Two spinless fermions on a ring with a barrier

Two spinless fermions (ħ = m = 1) move in the continuum on a ring of circumference 6, with −3 ≤ x ≤ 3, in the potential v(x) = 0.5χ[−0.25, 0.25], where χ is 1 on its interval and 0 elsewhere. They have the Gaussian repulsion w(r) = exp(−4r²) along the chord r = (6/π)|sin(πΔx/6)|. E is the lowest level without flux. What does a flux Φ of half a quantum do?

Bounds, including those on one-particle levels, are rounded outwards (lower ones down, upper ones up). Gaps come from the printed numbers.

The lowest one-particle levels are:
Φ | orbital | free wavenumber | energy to first order in v | certified at least
0 | 1 | 0 | 0 + 0.0417 | 0.0341
0 | 2, 3 | ±(1/3)π | 0.5483 + 0.0417 ± 0.0398 | 0.5501, 0.6287
0 | 4, 5 | ±(2/3)π | 2.1932 + 0.0417 ± 0.0345 | 2.2003, 2.2711
½ | 1, 2 | ±(1/6)π | 0.1371 + 0.0417 ± 0.0412 | 0.1375, 0.2111
½ | 3, 4 | ±(1/2)π | 1.2337 + 0.0417 ± 0.0375 | 1.2377, 1.3140
Dropping w gives E ≥ 0.0341 + 0.5501 = 0.5842.

A preliminary trial state gives E ≤ 0.6. Bazley's inequality w ≥ P[P(w + c)⁻¹P]⁻¹P − c holds for any projection P and shift c > 0. If P keeps the orbital products with energy under the cutoff 0.6 + c, all others stay at or above 0.6, and a finite matrix gives the bound. For the orbitals (1,2) alone, ⟨w⟩ ≈ 0.153 − 0.143 ≈ 0.010 would become 1/19.04 − 0.05 ≈ 0.003 at c = 0.05. The cutoff 0.65 keeps one state and gives 0.586. The final trial state's main configurations in the first eight orbitals have these uncertified weights.
orbitals | energy | in that matrix's lowest state | in the final trial state
(1,2) | 0.0341 + 0.5501 = 0.5842 | 1.0000 | 0.9998
all others | – | under 0.0005 | 0.0002

Rayleigh–Ritz gives upper bounds, and gaps are relative to w's effect, 0.00970.
c | cutoff | states | lower | upper | gap | time
0.05 | 0.65 | 1 | 0.5868 | 0.5945 | 79% | 20 ms
1.5 | 2.1 | 3 | 0.5927 | 0.5945 | 19% | 20 ms
3 | 3.6 | 9 | 0.59341 | 0.59414 | 7.5% | 20 ms
10 | 10.6 | 27 | 0.59384 | 0.59398 | 1.4% | 20 ms
30 | 30.6 | 83 | 0.5938929 | 0.5939009 | 0.082% | 30 ms
At the fixed cutoff 10.6, c = 0.5 gives 0.592396, c = 5 gives 0.593722, c = 10 gives 0.593843 and c = 11 gives only the omitted states' 10.6 − 11 = −0.4. Altogether 0.5938929 ≤ E ≤ 0.5939009.

The same method encloses the other state.
state | bound without w | main orbitals and weight | lower | upper | minus E
lowest level at Φ = ½ | 0.3486 | (1,2), over 99% | 0.358855 | 0.358866 | [−0.2350459, −0.2350269]
The flux lowers the ground state by between 0.2350269 and 0.2350459.

Other repulsions give:
w | ground state at Φ = 0 | at Φ = ½ | shift
0.1 exp(−4r²) | [0.58529, 0.58530] | [0.34974, 0.34975] | [−0.23556, −0.23554]
0.25 exp(−4r²) | [0.58679, 0.58680] | [0.35132, 0.35133] | [−0.23548, −0.23546]
0.5 exp(−4r²) | [0.58922, 0.58923] | [0.35390, 0.35392] | [−0.23533, −0.23530]
1.5 exp(−4r²) | [0.59831, 0.59833] | [0.36354, 0.36356] | [−0.23479, −0.23475]